The ground state's angular momentum in a quantum ring in a non-uniform field

The Hamiltonian H = (−i∇ − A)² acts on the continuum ring 1/3 < r < 1, with ψ = 0 at r = 1/3 and ψ = 0 at r = 1. The field is B = 14 − 16r², in the hole too, so A_φ = 7r − 4r³. Which angular factor e^(imφ) has the lowest level E, and what is E?

Bounds are rounded outwards (lower ones down, upper ones up). Gaps come from the printed numbers.

The enclosed flux is Φ = 7r² − 4r⁴ quanta, and sector m has the potential (m − Φ)²/r². Since 59/81 ≤ Φ ≤ 3.0625, any m < 0 or m > 4 has a higher potential everywhere than the nearer of those two, and can't be lowest. Put r = 1/3 + (2/3)x and call the radial function f(x). For f > 0 obeying the boundary conditions, a sector's lowest level lies within the range of Hf/f (Barta). When its numerator and denominator are expanded in x^j(1 − x)^(n − j), with n the larger degree, Hf/f is a weighted mean of the ratios of their coefficients. Numerical solutions suggest separating the sectors at 23.5.

m = 2: Hf = [−(6561 + 26244x + 26244x²)f″ − (13122 + 26244x)f′ + (42436 − 181280x + 65056x² + 380032x³ − 75200x⁴ − 272384x⁵ − 14336x⁶ + 65536x⁷ + 16384x⁸)f]/(2916 + 11664x + 11664x²).
  f = x(1 − x)(5 + 4x² − 19x³ + 23x⁴ − 13x⁵ + 3x⁶), f′ = 5 − 10x + 12x² − 92x³ + 210x⁴ − 216x⁵ + 112x⁶ − 24x⁷,
  Hf/f = (79289 + 186743x + 1035735x² − 1010059x³ − 222935x⁴ + 1253391x⁵ − 2162925x⁶ + 2004528x⁷ − 318744x⁸ − 903152x⁹ + 451504x¹⁰ + 141312x¹¹ − 129536x¹² − 4096x¹³ + 12288x¹⁴)/(3645 + 14580x + 17496x² − 2187x³ − 26973x⁴ + 2187x⁵ + 31347x⁶ − 29160x⁷ + 8748x⁸).
The ratios are 79289/3645 ≈ 21.75, 1296789/65610 ≈ 19.77, 10678693/538731 ≈ 19.82, 54845911/2671785 ≈ 20.53, 189801713/8922231 ≈ 21.27, 463590319/21183282 ≈ 21.88, 823557717/36847305 ≈ 22.35, 1082624490/47727630 ≈ 22.68, 1060547283/46322847 ≈ 22.89, 772632999/33582114 ≈ 23.01, 413278119/17928297 ≈ 23.05, 157579911/6841665 ≈ 23.03, 40400451/1764909 ≈ 22.89, 6173901/275562 ≈ 22.40, 413343/19683 ≈ 21.00, all below 23.5.

m = 0: Hf = [−(6561 + 13122x)f″ − 13122f′ + (13924 + 75992x + 115248x² − 16352x³ − 125440x⁴ − 21504x⁵ + 28672x⁶ + 8192x⁷)f]/(2916 + 5832x).
  f = x(1 − x)(5 − 2x²), f′ = 5 − 10x − 6x² + 8x³,
  Hf/f = (102698 + 199966x + 137098x² − 58436x³ − 214424x⁴ − 18704x⁵ + 98560x⁶ + 20992x⁷ − 14336x⁸ − 4096x⁹)/(3645 + 7290x − 1458x² − 2916x³).
The ratios are 102698/3645 ≈ 28.18, 1124248/40095 ≈ 28.04, 5433954/188082 ≈ 28.89, 15126930/497178 ≈ 30.43, 26452062/819396 ≈ 32.28, 29768634/874800 ≈ 34.03, 21333942/605070 ≈ 35.26, 9358902/260982 ≈ 35.86, 2309472/63423 ≈ 36.41, 249318/6561 ≈ 38.00, all above 23.5.

m = 1: Hf = [−(6561 + 26244x + 26244x²)f″ − (13122 + 26244x)f′ + (1936 − 38720x + 166144x² + 297088x³ − 116672x⁴ − 272384x⁵ − 14336x⁶ + 65536x⁷ + 16384x⁸)f]/(2916 + 11664x + 11664x²).
  f = x(1 − x)(17 − 12x² + 4x³), f′ = 17 − 34x − 36x² + 64x³ − 20x⁴,
  Hf/f = (349400 + 898322x + 1133330x² + 724620x³ − 1033008x⁴ − 1882752x⁵ + 586176x⁶ + 979008x⁷ − 159744x⁸ − 210944x⁹ + 16384x¹⁰ + 16384x¹¹)/(12393 + 49572x + 40824x² − 32076x³ − 23328x⁴ + 11664x⁵).
The ratios are 349400/12393 ≈ 28.19, 4741722/185895 ≈ 25.51, 29333550/1218159 ≈ 24.08, 109000080/4610925 ≈ 23.64, 268664472/11228058 ≈ 23.93, 456445692/18515142 ≈ 24.65, 538774740/21145374 ≈ 25.48, 436985928/16756794 ≈ 26.08, 237035808/9043245 ≈ 26.21, 81841914/3168963 ≈ 25.83, 16258158/649539 ≈ 25.03, 1417176/59049 ≈ 24.00, all above 23.5.

m = 3: Hf = [−(6561 + 26244x + 26244x²)f″ − (13122 + 26244x)f′ + (135424 − 323840x − 36032x² + 462976x³ − 33728x⁴ − 272384x⁵ − 14336x⁶ + 65536x⁷ + 16384x⁸)f]/(2916 + 11664x + 11664x²).
  f = x(1 − x)(21 + 61x² − 218x³ + 336x⁴ − 337x⁵ + 227x⁶ − 91x⁷ + 16x⁸), f′ = 21 − 42x + 183x² − 1116x³ + 2770x⁴ − 4038x⁵ + 3948x⁶ − 2544x⁷ + 963x⁸ − 160x⁹,
  Hf/f = (772413 + 2032188x + 16887218x² − 45397793x³ + 62954281x⁴ − 16076035x⁵ − 79344327x⁶ + 109778230x⁷ − 63519840x⁸ + 15080640x⁹ + 11662752x¹⁰ − 14037344x¹¹ + 2206208x¹² + 3150848x¹³ − 1236992x¹⁴ − 221184x¹⁵ + 131072x¹⁶)/(30618 + 122472x + 211410x² + 37908x³ − 425736x⁴ + 196830x⁵ + 325134x⁶ − 774198x⁷ + 816480x⁸ − 437400x⁹ + 93312x¹⁰).
The ratios are 772413/30618 ≈ 25.2274, 14390796/612360 ≈ 23.5005, 140059598/5722650 ≈ 24.4746, 836954279/33003288 ≈ 25.3597, 3339957010/130754898 ≈ 25.5436, 9493131439/375911766 ≈ 25.2536, 20107282122/809827146 ≈ 24.8291, 32638388956/1333230192 ≈ 24.4807, 41167253988/1696030164 ≈ 24.2727, 40460171850/1673996868 ≈ 24.1698, 30806648946/1278769518 ≈ 24.0909, 17943281919/748787976 ≈ 23.9631, 7839831726/329812722 ≈ 23.7706, 2493392139/105744366 ≈ 23.5794, 548259030/23291550 ≈ 23.5390, 75044718/3149280 ≈ 23.8292, 4822335/196830 ≈ 24.5000, all above 23.5.

m = 4: Hf = [−(6561 + 26244x + 26244x²)f″ − (13122 + 26244x)f′ + (280900 − 466400x − 137120x² + 545920x³ + 7744x⁴ − 272384x⁵ − 14336x⁶ + 65536x⁷ + 16384x⁸)f]/(2916 + 11664x + 11664x²).
  f = x(1 − x)(4 + x² − 2x³), f′ = 4 − 8x + 3x² − 12x³ + 10x⁴,
  Hf/f = (647093 − 617872x + 482944x² + 1233840x³ + 413328x⁴ − 134688x⁵ − 570720x⁶ − 12864x⁷ + 297984x⁸ + 47104x⁹ − 57344x¹⁰ − 16384x¹¹)/(5832 + 23328x + 24786x² + 2916x³ − 5832x⁴ − 11664x⁵).
The ratios are 647093/5832 ≈ 110.96, 6500151/87480 ≈ 74.30, 29894339/578826 ≈ 51.65, 84546441/2238030 ≈ 37.78, 167066082/5633712 ≈ 29.65, 247077270/9704448 ≈ 25.46, 280500246/11666916 ≈ 24.04, 240587010/9771516 ≈ 24.62, 148600089/5569560 ≈ 26.68, 61535619/2047032 ≈ 30.06, 15267447/433026 ≈ 35.26, 1712421/39366 ≈ 43.50, all above 23.5.

So the ground state has m = 2. Polynomials fitted to flatten Hf/f about the numerical energies, checked exactly, for it and for m = 3, which lies about 2.01 higher:
degree | E ≥ | E ≤ | m = 3 level ≥ | ≤ | E's gap/splitting | seconds
4 | 20 | 38 | 21 | 70 | 9.0 | 0.006
6 | 18.8 | 26.6 | 18 | 32 | 3.9 | 0.01
8 | 21.97 | 22.71 | 23.5 | 25.3 | 0.37 | 0.01
11 | 22.299 | 22.337 | 24.27 | 24.39 | 0.019 | 0.02
15 | 22.31748 | 22.31791 | 24.3272 | 24.3288 | 2.1e-4 | 0.03
20 | 22.3176915 | 22.3176928 | 24.3279994 | 24.3280051 | 6.5e-7 | 0.05

The candidate sectors' lowest levels are about 32.922 (m = 0), 25.087 (m = 1), 22.318 (m = 2), 24.328 (m = 3) and 30.602 (m = 4). The commutator bound H ≥ B gives only −2.

The lowest sector as B is scaled:
factor | m | lower | upper
0.3 | 1 | 22.0097 | 22.0098
0.55 | 1 | 21.8446 | 21.8447
0.85 | 2 | 22.2532 | 22.2533
1 | 2 | 22.3176 | 22.3177
1.1 | 2 | 22.6360 | 22.6361
So E is lower at factor 0.55 than at 0.3, although the field is stronger.